Proving Temple's hypothesis for ¹A₁g, ³E₁u and ¹E₁u in H₆⁴⁺ (regular hexagon, R = 1.25 bohr)

Two electrons move in the continuum around fixed nuclei: H(1), H(2), H(3), H(4), H(5) and H(6) go round a regular hexagon of side R, where R = 1.25. In atomic units Ĥ = h₁ + h₂ + 1/r₁₂, with h = −∇²/2 − 1/r_H(1) − 1/r_H(2) − 1/r_H(3) − 1/r_H(4) − 1/r_H(5) − 1/r_H(6). Energies omit the nuclear repulsion, 6·1/1.25 + 6·1/2.165 + 3·1/2.5 ≈ 8.771. The point group is D6h, with H(1) at (1.25, 0, 0) and the others placed by symmetry. In each of the sectors ¹A₁g (totally symmetric), ³E₁u (transforming like x) and ¹E₁u, the levels are E₀ ≤ E₁ ≤ …, with each multiplet counted once. How much repulsion must a bound on E₁ keep for Temple's inequality to bound E₀?

Bounds are rounded outwards (lower ones and ρ down, upper ones up). Gaps and widths come from the printed numbers, and the gaps are rounded up.

For a normalized ψ of K symmetrized correlated Gaussians, λ = ⟨Ĥ⟩ is an upper bound and r = (Ĥ − λ)ψ is the residual. If λ < ρ ≤ E₁, then (Ĥ − E₀)(Ĥ − ρ) ≥ 0, which gives Temple's E₀ ≥ λ − ‖r‖²/(ρ − λ). Even with half its kinetic energy, h is certified to stay above −4.5. So with T the electrons' kinetic energy and any s > 0, Ĥ + c ≥ (T + s)/2 for c = 9 + s/2. Dividing the product by Ĥ + c discounts the residual's short wavelengths, and gives the weighted bound E₀ ≥ λ − μ(ρ + c)/(ρ − λ) for a certified μ ≥ 2⟨r|(T + s)⁻¹|r⟩. Both norms are rounded up far enough to cover the rounding of λ.

The states of h below −0.87 are counted by the eigenvalues above 1 of its Birman–Schwinger kernel. Expanding that in 1224 Sturmians, with a bound on the rest, shows that eigenvalue number 29 is at most 0.983, so there are only 28: 5×a₁g + 4×e₁u + 3×a₂u + 2×e₂g + 2×e₁g + b₁u + b₂u + e₂u. Gaussian orbitals |i⟩ approximate those, and b₁u + b₂u + 2×a₁g + e₂g + e₁g + e₁u more, marked °, allow for correlation. Bounds on their residuals prove h ≥ Σ eᵢ|i⟩⟨i| − 0.87(1 − P), where P projects on all 38. These are the main ones used below, with their radius about the centre of charge and their e:

orbital | √⟨r²⟩ | e
1a₁g | 1.26 | −3.851
1e₁u | 1.54 | −3.098
1e₂g | 1.92 | −2.148
2a₁g | 2.3 | −1.938
3a₁g | 2.4 | −1.630
2e₁u | 3.1 | −1.499
2e₂g | 3.8 | −1.133
4e₁u | 5.2 | −0.897
5e₁u° | 3.3 | −0.348

Without repulsion a configuration has its bare energy, the sum of its e. A state with an electron outside P is only known to lie above −3.851 − 0.87 = −4.721, a ceiling on every bound from these orbitals. Bazley's projection restores part of the repulsion: by Cauchy–Schwarz, 1/r₁₂ is at least the operator that is (Q r₁₂ Q)⁻¹ on a set Q of configurations and 0 elsewhere, so that replacement lowers every level. A bound is set either by an eigenvalue of the matrix inside Q or by something left outside. Q starts from the lowest two configurations. Each later step adds the lowest one outside if that holds the bound down, and otherwise the one that gains most at that step. The first few give a certificate: with their bare energies D on a diagonal and a rounded matrix M ≥ Q r₁₂ Q, completing squares in D + M⁻¹ − x leaves as many negative ones as there are eigenvalues below x. That is done with the exact M⁻¹ and shown rounded, without terms under 0.0005, and rounding M and x can leave it a little below the table's row for the same configurations. The conclusions use each table's last row, and not these short certificates. Each table also shows how far below λ the two bounds on E₀ fall with that ρ, rounded up.

¹A₁g has 7·8/2 (a₁g⊗a₁g) + 5·6/2 (e₁u⊗e₁u) + 3·4/2 (a₂u⊗a₂u) + 3·4/2 (e₂g⊗e₂g) + 3·4/2 (e₁g⊗e₁g) + 2·3/2 (b₁u⊗b₁u) + 2·3/2 (b₂u⊗b₂u) + 1·2/2 (e₂u⊗e₂u) = 68 configurations. With K = 64 (51 s), λ = −6.9954917, ‖r‖² = 0.0361, s = 1, c = 9.5 and μ = 1.12×10⁻⁵.

added to Q | its bare energy | ρ set by | ρ | ρ − λ | Temple gap | weighted gap
nothing |  | (1e₁u)² | −6.196 | 0.7994917 | 0.0452 | 0.0000463
(1a₁g)² | −3.851 − 3.851 = −7.702 | (1e₁u)² | −6.196 | 0.7994917 | 0.0452 | 0.0000463
(1e₁u)² | −3.098 − 3.098 = −6.196 | 1a₁g 2a₁g | −5.789 | 1.2064917 | 0.0300 | 0.0000345
1a₁g 2a₁g | −3.851 − 1.938 = −5.789 | Q's matrix | −5.628 | 1.3674917 | 0.0264 | 0.0000318
(1e₂g)² | −2.148 − 2.148 = −4.296 | Q's matrix | −5.603 | 1.3924917 | 0.0260 | 0.0000314
1e₁u 2e₁u | −3.098 − 1.499 = −4.597 | Q's matrix | −5.588 | 1.4074917 | 0.0257 | 0.0000312
1e₂g 2e₂g | −2.148 − 1.133 = −3.281 | Q's matrix | −5.583 | 1.4124917 | 0.0256 | 0.0000311
all 68 |  | Q's matrix | −5.537 | 1.4584917 | 0.0248 | 0.0000305

Dropping the repulsion already gives ρ > λ. For the first three, with x = −5.629:

rows of M | rows of M⁻¹, to four decimals | diagonal of D + M⁻¹ − x
1.647  −0.485  −0.411 | 0.6747  0.1501  0.0936 | −1.3983
−0.485  1.952  0.366 | 0.1501  0.5609  −0.0604 | −0.0061
−0.411  0.366  2.376 | 0.0936  −0.0604  0.4464 | 0.2864

The quadratic form is about −1.398(v₁ − 0.107v₂ − 0.067v₃)² + 0.293(v₃ − 0.172v₂)² + 0.0014v₂². Outside Q nothing is below 1a₁g 3a₁g at −5.481, so E₁ ≥ −5.629, against the table's −5.628.

³E₁u has 7·5 (a₁g⊗e₁u) + 5·3 (e₁u⊗e₂g) + 3·3 (a₂u⊗e₁g) + 3·2 (e₂g⊗b₁u) + 3·2 (e₂g⊗b₂u) + 3·1 (e₁g⊗e₂u) = 74 configurations. With K = 64 (48 s), λ = −6.446317, ‖r‖² = 0.0500, s = 2, c = 10 and μ = 3.67×10⁻⁵.

added to Q | its bare energy | ρ set by | ρ | ρ − λ | Temple gap | weighted gap
nothing |  | 1a₁g 2e₁u | −5.350 | 1.096317 | 0.0457 | 0.000156
1a₁g 1e₁u | −3.851 − 3.098 = −6.949 | 1a₁g 2e₁u | −5.350 | 1.096317 | 0.0457 | 0.000156
1a₁g 2e₁u | −3.851 − 1.499 = −5.350 | 1e₁u 1e₂g | −5.246 | 1.200317 | 0.0417 | 0.000146
1e₁u 1e₂g | −3.098 − 2.148 = −5.246 | 1e₁u 2a₁g | −5.036 | 1.410317 | 0.0355 | 0.000130
1e₁u 2a₁g | −3.098 − 1.938 = −5.036 | Q's matrix | −5.028 | 1.418317 | 0.0353 | 0.000129
1a₁g 4e₁u | −3.851 − 0.897 = −4.748 | Q's matrix | −5.021 | 1.425317 | 0.0351 | 0.000129
1a₁g 5e₁u° | −3.851 − 0.348 = −4.199 | Q's matrix | −5.013 | 1.433317 | 0.0349 | 0.000128
all 74 |  | Q's matrix | −5.001 | 1.445317 | 0.0346 | 0.000127

Dropping the repulsion already gives ρ > λ. For the first three, with x = −5.029:

rows of M | rows of M⁻¹, to four decimals | diagonal of D + M⁻¹ − x
2.20  −0.29  −0.35 | 0.4708  0.0398  0.0689 | −1.4492
−0.29  3.15  0.16 | 0.0398  0.3220  −0.0163 | 0.0010
−0.35  0.16  2.30 | 0.0689  −0.0163  0.4464 | 0.2294

The quadratic form is about −1.449(v₁ − 0.027v₂ − 0.048v₃)² + 0.233(v₃ − 0.062v₂)² + 0.0012v₂². Outside Q nothing is below 1e₁u 2a₁g at −5.036, so E₁ ≥ −5.036.

¹E₁u has 7·5 (a₁g⊗e₁u) + 5·3 (e₁u⊗e₂g) + 3·3 (a₂u⊗e₁g) + 3·2 (e₂g⊗b₁u) + 3·2 (e₂g⊗b₂u) + 3·1 (e₁g⊗e₂u) = 74 configurations. With K = 64 (47 s), λ = −6.164346, ‖r‖² = 0.0570, s = 2, c = 10 and μ = 6.63×10⁻⁵.

added to Q | its bare energy | ρ set by | ρ | ρ − λ | Temple gap | weighted gap
nothing |  | 1a₁g 2e₁u | −5.350 | 0.814346 | 0.0700 | 0.000379
1a₁g 1e₁u | −3.851 − 3.098 = −6.949 | 1a₁g 2e₁u | −5.350 | 0.814346 | 0.0700 | 0.000379
1a₁g 2e₁u | −3.851 − 1.499 = −5.350 | 1e₁u 1e₂g | −5.246 | 0.918346 | 0.0621 | 0.000344
1e₁u 1e₂g | −3.098 − 2.148 = −5.246 | 1e₁u 2a₁g | −5.036 | 1.128346 | 0.0506 | 0.000292
1e₁u 2a₁g | −3.098 − 1.938 = −5.036 | Q's matrix | −5.018 | 1.146346 | 0.0498 | 0.000289
1a₁g 4e₁u | −3.851 − 0.897 = −4.748 | Q's matrix | −5.010 | 1.154346 | 0.0494 | 0.000287
1a₁g 5e₁u° | −3.851 − 0.348 = −4.199 | Q's matrix | −5.000 | 1.164346 | 0.0490 | 0.000285
all 74 |  | Q's matrix | −4.987 | 1.177346 | 0.0485 | 0.000283

Dropping the repulsion already gives ρ > λ. For the first three, with x = −5.018:

rows of M | rows of M⁻¹, to four decimals | diagonal of D + M⁻¹ − x
1.502  −0.348  −0.443 | 0.7232  0.0733  0.1370 | −1.2078
−0.348  3.125  0.165 | 0.0733  0.3287  −0.0097 | −0.0033
−0.443  0.165  2.250 | 0.1370  −0.0097  0.4721 | 0.2441

The quadratic form is about −1.208(v₁ − 0.061v₂ − 0.113v₃)² + 0.260(v₃ − 0.005v₂)² + 0.0011v₂². Outside Q nothing is below 1e₁u 2a₁g at −5.036, so E₁ ≥ −5.036.

Below, E₀ is enclosed by λ and the smallest gap. Separate Ritz calculations bound E₁ from above. The width of E₀'s enclosure is given relative to the ionization energy (the ion's ground energy, from a separate trial function, less this level's upper bound: −3.849 + 6.995 = 3.146 for ¹A₁g, −3.849 + 6.446 = 2.597 for ³E₁u, −3.849 + 6.164 = 2.315 for ¹E₁u).

sector | leading configurations of E₀ → E₁ (uncertified) | E₀ | width | E₁ | E₁ − E₀
¹A₁g | (1a₁g)² (96%) → (1e₁u)² (91%) | [−6.9955222, −6.9954917] | 0.00097% | [−5.537, −5.498] | [1.458, 1.498]
³E₁u | 1a₁g 1e₁u (99%) → 1a₁g 2e₁u (96%) | [−6.446444, −6.446317] | 0.0049% | [−5.001, −4.993] | [1.445, 1.454]
¹E₁u | 1a₁g 1e₁u (96%) → 1a₁g 2e₁u (90%) | [−6.164629, −6.164346] | 0.012% | [−4.987, −4.975] | [1.177, 1.190]

The second Ritz value of ψ's Gaussians, −5.491 in ¹A₁g, −4.939 in ³E₁u and −4.926 in ¹E₁u, is above E₁ and would be a false ρ. The lowest triplet is ³E₁u, as the same methods give ³A₂g ≥ −5.672, ³A₂u ≥ −5.665, ³E₂g ≥ −5.501 and at least −5.354 in every other sector.